Free energy of the Ising antiferromagnet in a field on the quartz net

The infinite quartz net has sites A, B and C in each cell (x,y,z). The bonds are A–B, A–B(−1,0,0), A–C(−1,0,−1), A–C(0,−1,−1), B–C, B–C(0,−1,0) and their translates, where a bare letter means cell 0. Each site has a spin + or −, and δᵢⱼ is 1 for equal spins and 0 otherwise, while uᵢ is 1 for + and 0 for −. The Boltzmann weight has a factor (3/5)^δᵢⱼ for each bond and 2^uᵢ for each site. Up to a shift of the energy's zero, that is H = −ΣJσᵢσⱼ − hΣσᵢ with βJ = −0.255 and βh = 0.347. Z sums these weights on a box of N sites with free boundaries. Bound p = lim (ln Z)/N, which is −βf per site.

Bounds are rounded outwards (lower ones down, upper ones up). Gaps and percentages come from the printed numbers.

Give the states +, − independent probabilities (7/12, 5/12) on every site. By Gibbs–Bogoliubov, p is at least any state's entropy plus its mean log weight, here 0.6792 + (37/36) ln(3/5) + (7/12) ln 2, so p ≥ 0.5585.

Order the sites by z, then y, then x, then letter, and write the weight as a product of one factor W per site, which depends on that site and on a few earlier ones, its shield. Summing over the last site turns its W into a number R(shield), and so on backwards, so each site multiplies Z by between min R and max R. Moving a positive factor from some sites in one W to their translates in another leaves p unchanged, and can make R more even. Each site is numbered 0, and its shield 1, 2, … is the first k of its list, but always includes those before the semicolon, with which it interacts.
A: B(−1,0,0), C(−1,0,−1), C(0,−1,−1); C(0,−1,0), C(0,0,−1), C(1,−1,−1), C(1,−1,0), C(1,0,−1), C(0,1,−1), C(−1,1,−1), C(2,−1,−1)
B: A, C(0,−1,0); C(0,0,−1), C(1,−1,−1), C(1,−1,0), C(1,0,−1), C(0,1,−1), C(−1,1,−1), C(2,−1,−1), C(−1,0,0), C(2,−1,0)
C: B; C(1,−1,0), C(0,1,−1), C(−1,1,−1), C(0,0,−1), C(1,0,−1), C(−1,0,0), C(2,−1,0), C(0,−1,0), C(−1,2,−1), C(1,1,−1)

With nothing moved, only the sites that interact with site 0 matter.
A: W = (3/5)^(δ₀₁ + δ₀₂ + δ₀₃) · 2^u₀, so R(+++) = 54/125 + 1 = 179/125, R(++−) = R(+−+) = R(−++) = 18/25 + 3/5 = 33/25, R(+−−) = R(−+−) = R(−−+) = 6/5 + 9/25 = 39/25, R(−−−) = 2 + 27/125 = 277/125.
B: W = (3/5)^(δ₀₁ + δ₀₂) · 2^u₀, so R(++) = 18/25 + 1 = 43/25, R(+−) = R(−+) = 6/5 + 3/5 = 9/5, R(−−) = 2 + 9/25 = 59/25.
C: W = (3/5)^δ₀₁ · 2^u₀, so R(+) = 6/5 + 1 = 11/5, R(−) = 2 + 3/5 = 13/5.
Hence 33/25 × 43/25 × 11/5 ≤ e^(3p) ≤ 277/125 × 59/25 × 13/5, and 0.536 ≤ p ≤ 0.870.

At k = 1, move factors from 1 of A to 0 of B; 2 of A to 0 of C; 3 of A to 0 of C; 1 of B to 0 of A; 2 of B to 0 of C and 1 of C to 0 of B.
A: W = (3/5)^(δ₀₁ + δ₀₂ + δ₀₃) · 2^u₀ · (9/8)^(−u₀ + u₁ + u₂ + u₃), so R(+++) = 0.547 + 1.424 = 1.971, R(++−) = R(+−+) = R(−++) = 0.810 + 0.759 = 1.569, R(+−−) = R(−+−) = R(−−+) = 1.200 + 0.405 = 1.605, R(−−−) = 1.778 + 0.216 = 1.994.
B: W = (3/5)^(δ₀₁ + δ₀₂) · 2^u₀ · (8/9)^(u₀ − u₁ − u₂) · (11/12)^u₀, so R(++) = 0.7425 + 1.2656 ≈ 2.008, R(+−) = R(−+) = 1.100 + 0.675 = 1.775, R(−−) = 1.630 + 0.360 = 1.990.
C: W = (3/5)^δ₀₁ · 2^u₀ · (8/9)^(3u₀) · (12/11)^u₁, so R(+) = 0.919 + 1.091 = 2.010, R(−) = 1.405 + 0.600 = 2.005.
Hence, rounding outwards, 1.569 × 1.775 × 2.004 ≤ e^(3p) ≤ 1.994 × 2.009 × 2.011, and 0.573 ≤ p ≤ 0.696.

Next, arbitrary moved factors are optimized for each side separately, the lower one by a local search. The upper bound is then the Markov entropy decomposition, which replaces the entropy per site by that of a site given its shield. Gaps are relative to Δ = p − 0.5289, the gain over uniformly random states, which is 0.0908 at the midpoint of the best bounds.
k | shield states | p ≥ | p ≤ | gap/Δ | time
1 | 14 | 0.582 | 0.692 | 121% | 0.2 s
2 | 16 | 0.582 | 0.664 | 90% | 0.2 s
3 | 24 | 0.585 | 0.661 | 84% | 0.2 s
4 | 48 | 0.604 | 0.640 | 40% | 0.2 s
5 | 96 | 0.611 | 0.630 | 21% | 0.3 s
7 | 384 | 0.6159 | 0.6239 | 8.8% | 0.5 s
9 | 1,536 | 0.6172 | 0.6224 | 5.7% | 2 s
11 | 6,144 | 0.6181 | 0.6212 | 3.4% | 31 s

Adding C(0,−1,0) for A, C(1,−1,−1) for B and C(−1,1,−1) for C at k = 4 divides the gap by 2.1, while adding C(0,0,−1) for B and C(0,1,−1) for C at k = 3 removes 7.3% of it. The Bethe approximation, 0.6192, is not excluded by the bounds. At k = 7, the upper bound is 0.870 with nothing moved, 0.6911 with one-site factors, 0.6271 with pairs, 0.6242 with triples and 0.6239 with four-site factors, as with all factors.

The local distribution that attains the k = 11 upper bound has, uncertified, ⟨δᵢⱼ⟩ = 0.382 and ⟨uᵢ⟩ = 0.573, against 0.514 and 0.583 in the product state. With the weight 2^(uᵢ) changed to w^(uᵢ), the bounds on p are these.
w | product state ≥ | k = 7 ≥ | k = 7 ≤
5/4 | 0.296 | 0.3573 | 0.3666
3/2 | 0.395 | 0.4547 | 0.4637
5/3 | 0.453 | 0.5127 | 0.5214
2 | 0.558 | 0.6159 | 0.6239
5/2 | 0.692 | 0.7471 | 0.7542
3 | 0.805 | 0.8584 | 0.8646
5 | 1.144 | 1.1893 | 1.1931